Certified bond orders and charges of a C₁₂H₁₀ dianion with two pentagons in the extended Hubbard model

The neutral parent is C₁₂H₁₀, with the SMILES C=C1C=CC=C1C1=CC=CC1=C. Its 12 carbons, numbered in that order, have one π orbital each, and the 13 bonds are 1–2–…–12, 2–6 and 7–11. The Hamiltonian is H = −t Σ hᵢⱼ + U Σ nᵢ↑nᵢ↓ + V Σ (nᵢ − 1)(nⱼ − 1), where hᵢⱼ = Σσ (c†ᵢσ cⱼσ + h.c.) hops along a bond. Here t = 1, U = 3 and V = 1 on the bonds, so energies are in units of t.

Consider the lowest state of this finite lattice model with 14 π electrons and total spin S = Sᶻ = 0, or the equal mixture if there are several. We bound its expectation values of 12 local operators X, such as h₃₄, n₃, n₁↑n₁↓ and S₃·S₄. A bond's order is ⟨hᵢⱼ⟩/2.

Bounds are rounded outwards (lower ones down, upper ones up, after a tiny safety margin that can shift even round values). Ratios and percentages come from the printed numbers.

The Hückel levels are −2.390, −1.984, −1 (three times), −0.332, 0.162, 0.404, 1.456, 1.693, 1.772 and 2.219, so 14 free electrons close a shell below a gap of 0.242. Atom by atom, the frontier orbitals are (0.51, −0.08, −0.31, 0.13, 0.29, −0.18, −0.18, 0.29, 0.13, −0.31, −0.08, 0.51) at 0.162 and (0.52, −0.21, −0.15, 0.27, 0.04, −0.29, 0.29, −0.04, −0.27, 0.15, 0.21, −0.52) at 0.404. A Lanczos vector of spin 0 over 627,264 determinants shows that the lowest singlet has ⟨H⟩ ≤ −5.9198, against −5.1918 for the best determinant found, a correlation energy of 0.7280. So that singlet's ⟨X⟩ lies between the least and greatest values over all moments that obey its ceiling on ⟨H⟩, make ⟨A†B⟩ a positive semidefinite matrix, and have ⟨A†Z⟩ = 0 for Z = Σnᵢ − 14 and the total Sᶻ and S⁺. They are also invariant under spin rotations and the symmetry (1↔12, 2↔11, 3↔10, 4↔9, 5↔8, 6↔7). A and B run over 1, cᵢσ, nᵢ, nᵢ↑nᵢ↓, cᵢ↑cᵢ↓ and the spins Sᵢ and the families below, together with adjoints, spin-rotated images and i ↔ j.

level | added | moments | ⟨H⟩ ≥ | room under the ceiling | room/correlation energy | seconds for all X
1 | nᵢ↓cᵢ↑ on the 12 atoms | 360 | −8.6593 | 2.7395 | 376% | 2.6
2 | c†ᵢσ cⱼσ′ and cᵢσ cⱼσ′ on the 13 bonds | 845 | −7.0281 | 1.1083 | 152% | 15
3 | Sᶻᵢcⱼ↑ + S⁻ᵢcⱼ↓ on the 13 bonds; nᵢcⱼ↑ on the 13 bonds | 1866 | −6.4717 | 0.5519 | 76% | 99
4 | stationarity conditions, ⟨[H, A†B]⟩ = 0, true of any eigenstate, for A and B of the form cᵢ↑ or nᵢ↓cᵢ↑ | 1947 | −6.4305 | 0.5107 | 70% | 110

Each end of each interval on ⟨X⟩ has its own verified certificate.

X | free electrons | level 1 | level 2 | level 3 | level 4 | symmetry-averaged trial state
h₁₂ | 1.381 | [−0.52, 2.00] | [0.25, 1.81] | [0.496, 1.673] | [0.603, 1.559] | 1.117
h₂₃ | 1.030 | [−0.52, 1.93] | [0.18, 1.66] | [0.425, 1.504] | [0.545, 1.336] | 1.036
h₂₆ | 0.855 | [−0.57, 1.89] | [0.13, 1.59] | [0.275, 1.415] | [0.403, 1.242] | 0.923
h₃₄ | 1.330 | [−0.42, 2.00] | [0.40, 1.83] | [0.656, 1.675] | [0.755, 1.549] | 1.284
h₆₇ | 1.043 | [−1.31, 2.01] | [−0.47, 1.81] | [−0.030, 1.599] | [0.123, 1.464] | 0.820
h₃₄ − h₆₇ | 0.287 | [−1.98, 2.81] | [−1.01, 1.86] | [−0.633, 1.388] | [−0.440, 1.204] | 0.464
n₂ | 1.053 | [0.33, 1.79] | [0.58, 1.58] | [0.729, 1.453] | [0.916, 1.272] | 1.097
n₃ | 1.294 | [0.43, 1.92] | [0.70, 1.72] | [0.854, 1.595] | [1.030, 1.432] | 1.242
n₁↑n₁↓ | 0.354 | [−0.01, 0.96] | [0.00, 0.76] | [0.023, 0.589] | [0.082, 0.480] | 0.215
n₃↑n₃↓ | 0.418 | [−0.01, 0.93] | [0.00, 0.74] | [0.075, 0.620] | [0.157, 0.501] | 0.337
S₃·S₄ | −0.166 | [−0.72, 0.72] | [−0.58, 0.13] | [−0.463, 0.018] | [−0.402, −0.015] | −0.221
S₆·S₇ | −0.102 | [−0.74, 0.74] | [−0.60, 0.26] | [−0.465, 0.138] | [−0.421, 0.125] | −0.099

Level 4 proves that atom 3 has a negative π charge. No level proves that bond 3–4 has a higher order than 6–7, that the interaction lowers ⟨n₁↑n₁↓⟩, that the interaction lowers ⟨S₃·S₄⟩ or that atom 2 has a negative π charge, as in the trial state. Subtracting level 4's intervals of h₃₄ and h₆₇ would give [−0.709, 1.426], 1.30 times as wide as bounding the difference itself. Stationarity narrows the intervals by 9% for S₆·S₇ up to 51% for n₂.

A worse trial state raises the ceiling. At level 3 the interval for h₆₇ then grows like this:

ceiling raised by | room | interval | width/√room
0 | 0.5519 | [−0.030, 1.599] | 2.2
0.6 | 1.1519 | [−0.523, 1.827] | 2.2
2 | 2.5519 | [−1.226, 1.999] | 2.0
8 | 8.5519 | [−2.001, 2.001] | 1.4

From the first row to the third, the width goes as the room to the power 0.45, near the ½ expected if the least energy at fixed ⟨X⟩ is quadratic in ⟨X⟩.